Bounds from concavity in the mass-imbalanced Hubbard model on the triangular necklace at n = 1/2

Spin-½ electrons move on an infinite one-dimensional lattice with sites A, B and C in each cell. Each cell's bonds, with the far end's cell offset in brackets, are of three types:
  α (in triangles): A–B, A–C
  β (in triangles): B–C
  γ (backbone): A–A(1)
Coordination numbers are 4 for A, and 2 for B and C.

  H = Σ_bonds [−t↑ T↑_ij − t↓ T↓_ij] + Σ_sites U d_i,

with T↑_ij = c†_i↑ c_j↑ + h.c., T↓_ij = c†_i↓ c_j↓ + h.c., n_i = n_i↑ + n_i↓ and d_i = n_i↑ n_i↓. Here t↑ = 1, t↓ = 0.5 and U = 8. There are n = 1/2 electrons per site, or 3/2 per cell, with any magnetization, and e is the ground-state energy per site. What do energy bounds at other values of U prove about w = ⟨∂H/∂U⟩ per site, in any ground state at U = 8?

Bounds on e and w are rounded outwards (lower ones down, upper ones up). Gaps come from the printed numbers.

Here w = (1/3)⟨d_i on A⟩ + (2/3)⟨d_i on B and C⟩, averaged over equivalent terms. The ground state at U = 8 is a trial state at any other U, so e(U) ≤ e(8) + (U − 8)w. A lower bound at a larger U therefore limits w from below, and one at a smaller U from above.

Lower bounds come from Anderson's argument. In a symmetry-averaged state equivalent terms have equal means, so one cell of H − μ Σ n_i has the same mean as any cluster operator h with the same total coefficient for each type of term. That mean is at least the lowest level of h over all particle numbers. The equivalent sites are B ~ C. The coefficients are optimized on the sites A0 B0 C0 A1, and then on A0 A1 B1 C1 A2 B2 C2 A3, there with T_ij and S_i·S_j allowed on further pairs (T_ij = Σ_σ (c†_iσ c_jσ + h.c.) and S_i the spin at i), in 14 s a point. Sites are named by position, so B1 is site B of cell 1. Upper bounds are from matrix-product states of bond dimension up to 56. The gap between the two is given relative to the energy that the upper bound gains over uncorrelated sites, filled at random so as to minimize just the on-site terms. These have energy 0.

At U = 8, with sites numbered from 1 as listed, the coefficients on four sites, at μ = 0.17, round to
  h = −(T↓_12 + T↓_13)/2 − 0.5 T↓_23 − 0.5 T↓_14 − 2(T↑_12 + T↑_13)/2 − T↑_23 − T↑_14 + 7 d_1 + d_4 + 16(d_2 + d_3)/2 − 0.11 n_1 − 0.06 n_4 − 0.34(n_2 + n_3)/2.
With 0, 1, 2, … electrons the lowest levels are about 0.00, −2.31, −2.714, −2.713, −2.06, −0.21, 5.80, 14.15, 22.98. The proved minimum gives e ≥ [−2.7138 + 0.17 × 1.5]/3 ≥ −0.820.

At U = 16, the coefficients on four sites, at μ = 0.52, round to
  h = −(T↓_12 + T↓_13)/2 − 0.5 T↓_23 − 0.5 T↓_14 − 2(T↑_12 + T↑_13)/2 − T↑_23 − T↑_14 + 14.15 d_1 + 1.85 d_4 + 32(d_2 + d_3)/2 − 0.58 n_1 + 0.06 n_4 − 1.04(n_2 + n_3)/2.
The levels are about 0.00, −2.68, −3.161, −3.158, −2.35, 0.03, 12.86, 28.40, 44.88. The proved minimum gives e ≥ [−3.1615 + 0.52 × 1.5]/3 ≥ −0.794.

The table's other lower bounds, including all those on 8 sites, come from separate certificates that are not shown. Unless stated otherwise, what follows uses the better lower bound in each row.
U | lower bound, 4 sites | lower bound, 8 sites | upper bound | gap
0 | −1.040 | −0.939 | – | –
2 | −0.939 | −0.852 | – | –
4 | −0.879 | −0.802 | −0.740 | 8.4%
6 | −0.843 | −0.773 | – | –
8 | −0.820 | −0.753 | −0.709 | 6.2%
12 | −0.801 | −0.731 | – | –
16 | −0.794 | −0.718 | −0.688 | 4.4%
24 | −0.791 | −0.705 | – | –
32 | −0.790 | −0.699 | – | –

The chords from U = 8 are:
  to 0: w ≤ (−0.709 + 0.939)/8 ≤ 0.029
  to 2: w ≤ (−0.709 + 0.852)/6 ≤ 0.024
  to 4: w ≤ (−0.709 + 0.802)/4 ≤ 0.024
  to 6: w ≤ (−0.709 + 0.773)/2 ≤ 0.032
  to 12: w ≥ (−0.731 + 0.709)/4 ≥ −0.006
  to 16: w ≥ (−0.718 + 0.709)/8 ≥ −0.002
  to 24: w ≥ (−0.705 + 0.709)/16 ≥ 0.000
  to 32: w ≥ (−0.699 + 0.709)/24 ≥ 0.000
So 0.000 ≤ w ≤ 0.024, from U = 32 and 4. The trial state has 0.005 (uncertified). With four sites the range is −0.004 to 0.039. The short chord to 12 is not the best, and over so small a step the gap 0.044 amounts to 0.011 in w. The lower limit adds nothing to the obvious w ≥ 0.

At U = 4 the best chords go to 16 and 0: w ≥ (−0.718 + 0.740)/12 ≥ 0.001 and w ≤ (−0.740 + 0.939)/4 ≤ 0.050, against 0.012 in the trial state.
At U = 16 the best chords go to 32 and 8: w ≥ (−0.699 + 0.688)/16 ≥ −0.001 and w ≤ (−0.688 + 0.753)/8 ≤ 0.009, against 0.001 in the trial state.
These two ranges overlap, so they do not prove that w changes at all. Concavity also fills in the table: e(10) is at least the average of −0.753 and −0.731, so at least −0.742, and at most −0.709 + 2 × (0.024) ≤ −0.661.